A ground-state bootstrap for a spin-½ chain with XZ, X and Z terms

Each site n ∈ ℤ has a spin ½, with Pauli matrices Xₙ, Yₙ, Zₙ, and

H = Σₙ [XₙZₙ₊₁ − 0.25 Xₙ + Zₙ].

Without a trial state, bound ⟨ZₙXₙ₊₁⟩ and the energy per site, e, in every translation-invariant ground state.

Bounds are rounded outwards (lower ones down, upper ones up). Widths and percentages come from the printed bounds.

A ground state is stationary and no local operator A can lower its energy, so ⟨[H, A]⟩ = 0 and ⟨A†[H, A]⟩ ≥ 0. Here

[H, Xₙ] = 2i(Yₙ + Xₙ₋₁Yₙ),
[H, Yₙ] = 2i(−Xₙ − 0.25Zₙ − Xₙ₋₁Xₙ + ZₙZₙ₊₁),
[H, Zₙ] = 2i(0.25Yₙ − YₙZₙ₊₁).

A semidefinite program over locally translation-invariant density matrices on three spins gives only ⟨ZₙXₙ₊₁⟩ ≥ −0.708. Each line adds one equation, or the real part of one inequality, rescaled and with its strings translated to the origin. It was picked for its gain and brevity, from up to 12 violated ones tried at that step. Its value at the previous optimum and the program's new bound follow.
- A = Z₁Y₂: ⟨Y₁Y₂ − 4Z₁X₂ − Z₁Z₂ + 4Z₁Z₂Z₃⟩ = 0 (was 2.83), and now ⟨ZₙXₙ₊₁⟩ ≥ −0.602.
- A = X₁Y₂ + 2iX₁Z₂ + Y₁Z₂: ⟨X₁ + 14Z₁ + 56X₁Z₂ − 8Y₁Y₂ − 20Z₁X₂ − 8X₁X₃ − 8Z₁Z₃ − 16X₁Z₂X₃ + 16Z₁X₂Z₃⟩ ≤ −20 (was 47.75), and now ⟨ZₙXₙ₊₁⟩ ≥ −0.586.
- A = Y₁X₂: ⟨4X₁X₂ − 4Y₁Y₂ + Z₁X₂ + 4X₁X₂X₃⟩ = 0 (was −1.94), and now ⟨ZₙXₙ₊₁⟩ ≥ −0.574.
- A = 2X₁ − 2iY₁ − Z₁Z₂: ⟨13X₁ + 18Z₁ + 32X₁Z₂ + Y₁Y₂ − Z₁Z₂ + 4X₁X₂Z₃ − 4Y₁Y₂Z₃⟩ ≤ −24 (was −22.82), and now ⟨ZₙXₙ₊₁⟩ ≥ −0.569.

Starting afresh from ⟨ZₙXₙ₊₁⟩ ≤ 0.708:
- A = Z₂ − 2Z₁X₂ + iZ₁Y₂: ⟨7X₁ − 18Z₁ − 4X₁Z₂ + 2Y₁Y₂ − 8Z₁X₂ + 2Z₁Z₂ − 8Z₁Z₃ − 8Z₁Z₂Z₃⟩ ≥ 16 (was −5.66), and now ⟨ZₙXₙ₊₁⟩ ≤ 0.196.
- A = Z₁Y₂: ⟨Y₁Y₂ − 4Z₁X₂ − Z₁Z₂ + 4Z₁Z₂Z₃⟩ = 0 (was −5.29), and now ⟨ZₙXₙ₊₁⟩ ≤ −0.116.
- A = 2Z₁X₂ − 2iZ₁Y₂ + Z₁Z₂: ⟨11X₁ − 9Z₁ − 6X₁X₂ − 8X₁Z₂ + 4Z₁Z₂⟩ ≥ 18 (was 13.09), and now ⟨ZₙXₙ₊₁⟩ ≤ −0.435.
- A = X₁Y₂: ⟨4X₁ + 4X₁X₂ + X₁Z₂ − 4Y₁Y₂ − 4X₁Y₂Y₃ − 4X₁Z₂Z₃⟩ = 0 (was −1.96), and now ⟨ZₙXₙ₊₁⟩ ≤ −0.457.

Starting afresh from e ≤ 1.223:
- A = X₁Y₂ + Y₁X₂ − 2iY₁Y₂: ⟨3X₁ + 32Z₁ + 22X₁Z₂ − 2Z₁X₂ + 16Z₁Z₂ + 4X₁Z₃ + 8X₁Z₂Z₃ + 8Z₁X₂Z₃⟩ ≤ −16 (was 57.54), and now e ≤ 0.118.
- A = Y₁ + 2iZ₁ − 2Y₁Z₂: ⟨29X₁ + 4Z₁ − 76X₁Z₂ + 16Z₁Z₂ + 16X₁Z₂Z₃⟩ ≥ 36 (was −43.80), and now e ≤ −0.343.
- A = 2Z₁X₂ − 2iZ₁Y₂ + Z₁Z₂: ⟨11X₁ − 9Z₁ − 6X₁X₂ − 8X₁Z₂ + 4Z₁Z₂⟩ ≥ 18 (was −0.98), and now e ≤ −1.257.

The state may be averaged over complex conjugation and over the Pauli strings that commute with H, which settles many equations. With the remaining ones that fit the window (for single strings A within it), and the inequalities of all A on k adjacent spins, the bounds are as follows. Widths are those of e, relative to the estimate |e| ≈ 1.47152 from the trial state below.

spins | k | equations | ⟨ZₙXₙ₊₁⟩ | e | width / |e| | time
3 | 2 | 7 | −0.547 to −0.513 | −1.4726 to −1.447 | 1.7% | 0.08 s
4 | 3 | 28 | −0.5428 to −0.53852 | −1.4726 to −1.47133 | 0.086% | 0.5 s
5 | 3 | 121 | −0.53946 to −0.53852 | −1.47157 to −1.47133 | 0.016% | 2 s
6 | 3 | 496 | −0.53946 to −0.53921 | −1.47157 to −1.47150 | 0.0048% | 41 s

A matrix-product state of bond dimension 8 has ⟨ZₙXₙ₊₁⟩ = −0.5393 and proves e ≤ −1.47152. On five spins:

conditions | ⟨ZₙXₙ₊₁⟩
equations only | −0.53946 to 0.471
equations, k = 1 | −0.53946 to −0.368
equations, k = 2 | −0.53946 to −0.5350
equations, k = 3 | −0.53946 to −0.53852
e ≤ −1.47152 only | −0.5439 to −0.5355
equations, k = 3, e ≤ −1.47152 | −0.53946 to −0.53925

The interval from commutators, of width 0.00094, is 8.9 times narrower than the one from the trial energy, of width 0.0084. Without a trial state, the best bounds are −0.53946 ≤ ⟨ZₙXₙ₊₁⟩ ≤ −0.53921 and −1.47157 ≤ e ≤ −1.47150. They come from the first table's row for six spins. The programs' certificates are not printed.